Uncertainty principles compared for a quadratic-plus-octic potential in three dimensions

A particle in three dimensions has H = −∇² + V with V = 2r⁸ + 2r² (ħ²/2m = 1). E₀ is its lowest energy with angular momentum ℓ = 3. Find which inequalities for the kinetic energy T bound E₀, and how well.

Bounds are rounded outwards (lower ones down, upper ones up). Gaps and percentages come from the rounded numbers as printed.

Writing ψ = r³Yf(r), with Y a spherical harmonic, makes f a radial function in 9 dimensions, with ∇²f = f″ + 8f′/r and weight r⁸.

The radial field r^q has divergence (q + 8)r^(q − 1), so Cauchy–Schwarz gives 4T⟨r^(2q)⟩ ≥ (q + 8)²⟨r^(q − 1)⟩². The power means ⟨r^k⟩^(1/k) grow with k.

Hardy, q = −1. T ≥ (49/4)⟨1/r²⟩, so H ≥ U = 2r⁸ + 2r² + 49/(4r²), and
  r²(U − 16) = 2r¹⁰ + 2r⁴ − 16r² + 49/4 = (r² − 1)²(2r⁶ + 4r⁴ + 6r² + 6) + 4(r² − 5/4)² ≥ 0
gives E₀ ≥ 16.

Coulomb, q = 0. With s = 1/⟨1/r⟩, T ≥ 16/s², while ⟨r⁸⟩ ≥ s⁸ and ⟨r²⟩ ≥ s². So ⟨H⟩ ≥ F = 2s⁸ + 2s² + 16/s², and
  s²(F − 157/8) = 2s¹⁰ + 2s⁴ − 157s²/8 + 16 = (s² − 11/10)²(2s⁶ + 22s⁴/5 + 363s²/50 + 1331/125) + 2(s² − 623/500)² + 1361/125000 ≥ 0
gives E₀ ≥ 157/8 > 19.62.

Heisenberg, q = 1. With s = √⟨r²⟩, T ≥ 81/(4s²), while ⟨r⁸⟩ ≥ s⁸ and ⟨r²⟩ = s². So ⟨H⟩ ≥ F = 2s⁸ + 2s² + 81/(4s²), and
  s²(F − 23) = 2s¹⁰ + 2s⁴ − 23s² + 81/4 = (s² − 7/6)²(2s⁶ + 14s⁴/3 + 49s²/6 + 397/27) + 125s²/648 + 115/486 ≥ 0
gives E₀ ≥ 23.

Upper bound. The mean energy of any trial state is at least E₀. The state f = e^(−ar²/2) has ⟨rⁿ⁺²⟩/⟨rⁿ⟩ = (n + 9)/(2a), and kinetic energy 9a/2. So ⟨H⟩ = 9a/2 + 19305/(8a⁴) + 9/a, which has a minimum near a = 4.73, and a = 5 gives E₀ ≤ 45/2 + 3861/1000 + 9/5 = 28161/1000 < 28.17.

A more flexible state does better. Take f = (1 + 6r²)φ with φ = e^(−3r²), so that f′/φ = 6r − 36r³. Averaging over the normalized φ², ⟨rⁿ⁺²⟩/⟨rⁿ⟩ = (n + 9)/12, so ⟨r²⟩ = 3/4, ⟨r⁴⟩ = 11/16, ⟨r⁶⟩ = 143/192, ⟨r⁸⟩ = 715/768, ⟨r¹⁰⟩ = 12155/9216 and ⟨r¹²⟩ = 230945/110592. Then
  norm = ⟨36r⁴ + 12r² + 1⟩ = 99/4 + 9 + 1 = 139/4
  kinetic = ⟨1296r⁶ − 432r⁴ + 36r²⟩ = 3861/4 − 297 + 27 = 2781/4
  potential = ⟨72r¹² + 24r¹⁰ + 2r⁸ + 72r⁶ + 24r⁴ + 2r²⟩ = 230945/1536 + 12155/384 + 715/384 + 429/8 + 33/2 + 3/2 = 392441/1536
and E₀ ≤ (2781/4 + 392441/1536)/(139/4) < 27.36.

So 23.00 ≤ E₀ ≤ 27.36, a gap of 16% of the height above the bottom of the well. Numerically (uncertified) E₀ ≈ 27.070. On the same scale the lower bounds 16.00, 19.62 and 23.00 miss it by 41%, 28% and 15%, and the upper bounds 28.17 and 27.36 by 4.1% and 1.1%.